Order of two Bloch levels at Γ in a body-centred tetragonal lattice with space group I4/mmm

A particle in the infinite continuum has H = −∇² + V, with

V = −0.3 C₁ + 0.2 C₂
C₁ = cos x cos z + cos y cos z
C₂ = cos 2z

The coordinates are the phases bᵢ·r of the conventional cell's reciprocal basis, so ∇² = ∂x² + ∂y² + 1.5∂z², with energies in units of ħ²b₁²/2m. Reciprocal vectors G = (h, j, l) have integer entries with h + j + l even, and |G|² = h² + j² + 1.5l².

At Bloch vector k = (0, 0, 0), sector A is even under (x, y, z) → (−y, −x, z) and (x, y, −z), and odd under (−x, y, z). Sector B is even under (−y, −x, z) and (x, y, −z), and odd under (y, x, z). Bound their lowest levels, E_A and E_B, and Δ = E_B − E_A.

Bounds are rounded outwards (lower ones down, upper ones up). Percentages, and bounds on Δ for this V, come from the printed numbers.

Term by term V ≥ −(0.3×2 + 0.2×1) = −0.8, and subdividing the cell proves V ≥ v = −0.426.

Sector A has symmetrized waves of kinetic energy 2, 6.5, 8, …, of which eight are needed.

function | kinetic energy t | mean square
f₁ = sin x sin y | 2 | 1/4
f₂ = sin 2x sin y cos z + sin x sin 2y cos z | 6.5 | 1/4
f₃ = sin 2x sin 2y | 8 | 1/4
f₄ = sin x sin y cos 2z | 8 | 1/8
f₅ = sin 3x sin y + sin x sin 3y | 10 | 1/2
f₆ = sin 2x sin 2y cos 2z | 14 | 1/8
f₇ = sin 3x sin y cos 2z + sin x sin 3y cos 2z | 16 | 1/4
f₈ = sin 2x sin y cos 3z + sin x sin 2y cos 3z | 18.5 | 1/4

C₁f₁ = (1/2) f₂
C₂f₁ = f₄
Vf₁ = −0.15 f₂ + 0.2 f₄
C₁f₂ = (1/2) f₁ + (1/2) f₃ + (1/2) f₄ + (1/4) f₅ + (1/2) f₆ + (1/4) f₇
C₂f₂ = (1/2) f₂ + (1/2) f₈
Vf₂ = −0.15 f₁ + 0.1 f₂ − 0.15 f₃ − 0.15 f₄ − 0.075 f₅ − 0.15 f₆ − 0.075 f₇ + 0.1 f₈

So f₁ has energy θ = 2, and squared couplings (after normalization) w₂ = 0.15² = 0.0225 and w₄ = 0.2²/2 = 0.02. Orthogonal to f₁ and f₂, H ≥ t + v ≥ 8 − 0.426 = 7.574. So E = 1.9916 is a lower bound if the Schur complement of H − E on f₁ and f₂ is nonnegative. Each other function lowers that by at most the product of its couplings over t + v − E, which leaves 1/4 × [[a, b], [b, c]], with
a = 0.0084 − 0.02/5.5824 ≥ 0.00481
c = 4.6084 − 0.03375/5.5824 − 0.01125/7.5824 − 0.01125/11.5824 − 0.005625/13.5824 − 0.01/16.0824 ≥ 4.59886
|b| = |−0.15 + 0.015/5.5824| ≤ 0.14732
As a > 0 and ac ≥ b², E_A ≥ 1.9916. From above, f₁ + u f₂ has energy (2 − 0.3 u + 6.6 u²)/(1 + u²), and u = 0.033 gives E_A ≤ 1.9952.

Sector B starts at t = 2, 2.5, 4, …, of which seven are needed.

function | t | mean square
g₁ = sin(x − y) | 2 | 1/2
g₂ = sin x cos z − sin y cos z | 2.5 | 1/2
g₃ = sin 2x − sin 2y | 4 | 1
g₄ = sin(2x − y) cos z + sin(x − 2y) cos z | 6.5 | 1/2
g₅ = sin(x − y) cos 2z | 8 | 1/4
g₆ = sin 2x cos 2z − sin 2y cos 2z | 10 | 1/2
g₇ = sin x cos 3z − sin y cos 3z | 14.5 | 1/2

C₁g₁ = (1/2) g₂ + (1/2) g₄
C₂g₁ = g₅
Vg₁ = −0.15 g₂ − 0.15 g₄ + 0.2 g₅
C₁g₂ = (1/2) g₁ + (1/4) g₃ + (1/2) g₅ + (1/4) g₆
C₂g₂ = (1/2) g₂ + (1/2) g₇
Vg₂ = −0.15 g₁ + 0.1 g₂ − 0.075 g₃ − 0.15 g₅ − 0.075 g₆ + 0.1 g₇

Here θ = 2, and w₂ = 0.15² = 0.0225, w₄ = 0.15² = 0.0225 and w₅ = 0.2²/2 = 0.02. Keeping g₁ and g₂, with E = 1.956 below 4 − 0.426:
a = 0.044 − 0.0225/4.118 − 0.02/5.618 ≥ 0.0349
c = 0.644 − 0.01125/1.618 − 0.01125/5.618 − 0.005625/7.618 − 0.01/12.118 ≥ 0.6334
|b| = |−0.15 + 0.015/5.618| ≤ 0.1474
As a > 0 and ac ≥ b², E_B ≥ 1.956. From above, g₁ + u g₂ has energy (2 − 0.3 u + 2.6 u²)/(1 + u²), and u = 0.24 gives E_B ≤ 1.965.

So far −0.0392 ≤ Δ ≤ −0.0266, which already puts B lower. Now let P project on a sector's n functions of least kinetic energy, listed above or not. Ritz's upper bound ignores the rest. Schur's lower bound keeps the couplings to them, but lowers V to −0.426 among them. Aronszajn's lowers W = V + 0.426 ≥ 0 to WP(PWP)⁻¹PW, and also bounds the second level, which Temple's inequality needs.

sector | n | Ritz (upper) | Schur | Aronszajn | Temple | (upper − best lower)/splitting | time
A | 1 | 2.0000 | 1.9909 | 1.9910 | 1.9897 | 26% | 4 ms
A | 4 | 1.9919439 | 1.9919387 | 1.9919387 | 1.9919295 | 0.015% | 4 ms
A | 9 | 1.9919411 | 1.9919388 | 1.9919389 | 1.9919330 | 0.0064% | 4 ms
A | 20 | 1.99193897 | 1.99193896 | 1.99193896 | 1.99193895 | 2.9×10⁻⁵% | 5 ms
B | 1 | 2.00 | 1.87 | 1.89 | 1.70 | 320% | 4 ms
B | 3 | 1.9643 | 1.9566 | 1.9568 | 1.9107 | 22% | 4 ms
B | 7 | 1.957613 | 1.957517 | 1.957517 | 1.956157 | 0.28% | 4 ms
B | 18 | 1.9575235 | 1.9575218 | 1.9575218 | 1.9574834 | 0.0049% | 5 ms
B | 43 | 1.95752187 | 1.95752186 | 1.95752186 | 1.95752179 | 2.9×10⁻⁵% | 8 ms

Hence −0.03441711 ≤ Δ ≤ −0.03441709, and B is lower. Among all the levels at this k (uncertified), E_A is band 5 and E_B is shared by bands 3 and 4.

First-order perturbation theory gives Δ = 0, missing the splitting. Second order gives 2 − 0.0225/4.5 − 0.02/6 ≈ 1.991667 for A, which is provably too low, by about 0.79% of |Δ|. For B it gives 2 − 0.0225/0.5 − 0.0225/4.5 − 0.02/6 ≈ 1.946667, which is provably too low, by about 32% of |Δ|.

With λV in place of V, the two unrounded second-order sums predict Δ ≈ −0.045 λ².

λ | predicted | certified Δ
−1 | −0.0450 | [−0.0517, −0.0516]
0.25 | −0.00281 | [−0.00265, −0.00264]
0.5 | −0.0113 | [−0.00989, −0.00988]
1 | −0.0450 | [−0.0345, −0.0344]
2 | −0.180 | [−0.106, −0.105]
4 | −0.720 | [−0.279, −0.278]